The second F° level of four bosons on a centre of charge 6, by projecting the repulsion

Four identical spinless bosons of unit mass and charge −1 move around a fixed charge Z = 6. In the continuum and in atomic units, H = Σᵢ(pᵢ²/2 − 6/rᵢ) + Σᵢ<ⱼ 1/rᵢⱼ. The sector F° has L = 3 and odd parity, with multiplets at E₁ ≤ E₂ ≤ …. Enclose E₂.

Bounds and ranges are rounded outwards (lower ends down, upper ends up), with the blocks' levels rounded down. The shares kept and each step's gap come from the printed numbers.

Without repulsion the orbitals lie at −18/n², and F° begins with 1s³4f at −55.125; 1s³5f at −54.72; 1s³6f at −54.5. So E₂ ≥ −54.72. As Z → ∞ the second level becomes 1s³5f. The hydrogenic Slater integrals of 1s³5f, in units of Z, are F⁰ = 5/8 for 1s²; F⁰ = 0.04000, G³ = 1.160×10⁻⁵ for 1s5f.

For a projector P on pair functions, Cauchy–Schwarz gives 1/r₁₂ ≥ P(P r₁₂ P)⁻¹P (Bazley). With a single function this replaces ⟨1/r₁₂⟩ by 1/⟨r₁₂⟩. At Z = 6 the six pairs of 1s³5f F° are:
pair | number | ⟨1/r₁₂⟩ | ⟨r₁₂⟩ | share kept
1s² S | 3 | F⁰ = 3.750 | 0.3646 | 73%
1s5f F° | 3 | F⁰ + G³/7 = 0.2400 | 5.257 | 79%
Summed over pairs, that keeps 8.80 of a repulsion of 12.0.

Let P cover all pairs from 1s, 4f–5f, so that a boson outside this set feels no repulsion. Lower all omitted orbitals of each l to the first of them, written for instance ≥6f (Fox). This comparison Hamiltonian splits into blocks. The inner block, with all four in the set, has 14 states, starting at −46.048 and −45.693. The others have infinitely degenerate levels. Here are the lowest few, one for each symmetry of the core, which is named by its largest component:
1s³ S + ≥6f: −45.772 − 18/36 ≥ −46.272
1s² S + ≥2p, ≥3d: −33.258 − 18/4 − 18/9 ≥ −39.758
The first undercuts −45.693, so E₂ ≥ −46.272.

Next we add hydrogenic shells or compact orbitals r^(l+j) exp(−12r), j = 0, 1, …, whose one-boson levels are also replaced by lower bounds. Compact (1,1) means one s and one p in all. At each step E₂ lies above the lesser of the two block columns, and below full CI in the same orbitals, all verified in interval arithmetic. Gaps are relative to 10.996, the best CI energy's rise above −54.72, and times leave out the integrals and the other moves.
step | added | states | inner block's second level | lowest other block | CI | gap | seconds | other moves tried, and their gaps
1 | 1s, 4f–5f | 14 | −45.693 | S + ≥6f at −46.272 | −42.480 | 34% | 0.09 | –
2 | compact (1,1) | 56 | −44.403 | S + ≥6f at −44.981 | −42.776 | 20% | 0.04 | 6f–7f: 28%
3 | compact (2,2,1) | 376 | −43.876 | S + ≥6f at −44.454 | −43.107 | 12% | 0.2 | 6f–7f: 14%
4 | 6f–7f | 1286 | −44.134 | S + ≥8f at −44.236 | −43.555 | 6.2% | 0.2 | compact (3,3,2,1): 9.5%
5 | compact (3,3,2,1) | 5036 | −43.956 | S + ≥8f at −44.057 | −43.678 | 3.4% | 0.7 | 8f–9f: 5.3%
6 | compact (5,4,3,2) | 14928 | −43.888 | S + ≥8f at −43.989 | −43.724 | 2.4% | 2.7 | 8f–9f: 2.5%
7 | 8f–9f | 26088 | −43.888 | S + ≥10f at −43.887 | −43.724 | 1.5% | 4.6 | compact (7,6,5,4,3): 1.9%
8 | 10f | 33444 | −43.888 | S + ≥11f at −43.856 | −43.724 | 1.5% | 7.7 | –
Step 4 moves the limiting block's ≥6f to ≥8f, worth 18(1/36 − 1/64) = 0.219, and the bound, now set by S + ≥8f, gains 0.218. Step 7 moves the limiting block's ≥8f to ≥10f, worth 18(1/64 − 1/100) = 0.101, and the bound, now set by the inner block, gains 0.101. Thus −43.888 ≤ E₂ ≤ −43.724, from step 8.

These diagnostics are uncertified, and use unrounded values. The last CI state's repulsion of 10.0 comes mainly from the pair symmetries below. The fourth column is the share that the projection misses in each step's own CI state. The last is how far the second inner level, whichever state that then is, falls if this symmetry's repulsion is dropped.
symmetry | pairs | repulsion | missed at steps 1–8 | fall
S | 3.00 | 9.66 | 27%, 6.6%, 2.9%, 2.9%, 2.0%, 1.6%, 1.6%, 1.6% | 10.3
F° | 3.00 | 0.359 | 16%, 16%, 16%, 0.24%, 0.25%, 0.25%, 0.17%, 0.17% | 0.539
In all 0.15 is missed, 99% of it in S pairs, against a last gap of 0.164. Traces aside, the CI state (in brackets, the inner block's) has 2.997 (2.997) s, 0.003 (0.002) p and 1.000 (1.000) f bosons, and in unscreened orbitals it includes 53% (54%) 1s³6f, 29% (28%) 1s³7f, 13% (13%) 1s³4f and 1.0% (0.93%) 1s³8f.

The F° continuum starts at the lowest S level of three bosons, which a separate calculation puts in [−43.56, −43.55]. So E₂ is bound by 0.16 to 0.34. Step 8's other eigenvalues put E₁ in [−43.990, −43.826]. With the inner block's next level in place of its second, the best step gives only E₃ ≥ −43.856, which proves no gap above E₂.

Beyond first order, Δ = E₂ + (38/25)Z² − 1.99500Z lies in [−1.138, −0.974]. Projection and CI at other charges give:
Z = 4 (1s, 4f–11f + 14 compact): E₂ in [−17.441, −17.310], Δ in [−1.101, −0.970]
Z = 10 (1s, 4f–7f + 25 compact): E₂ in [−133.246, −133.028], Δ in [−1.196, −0.978]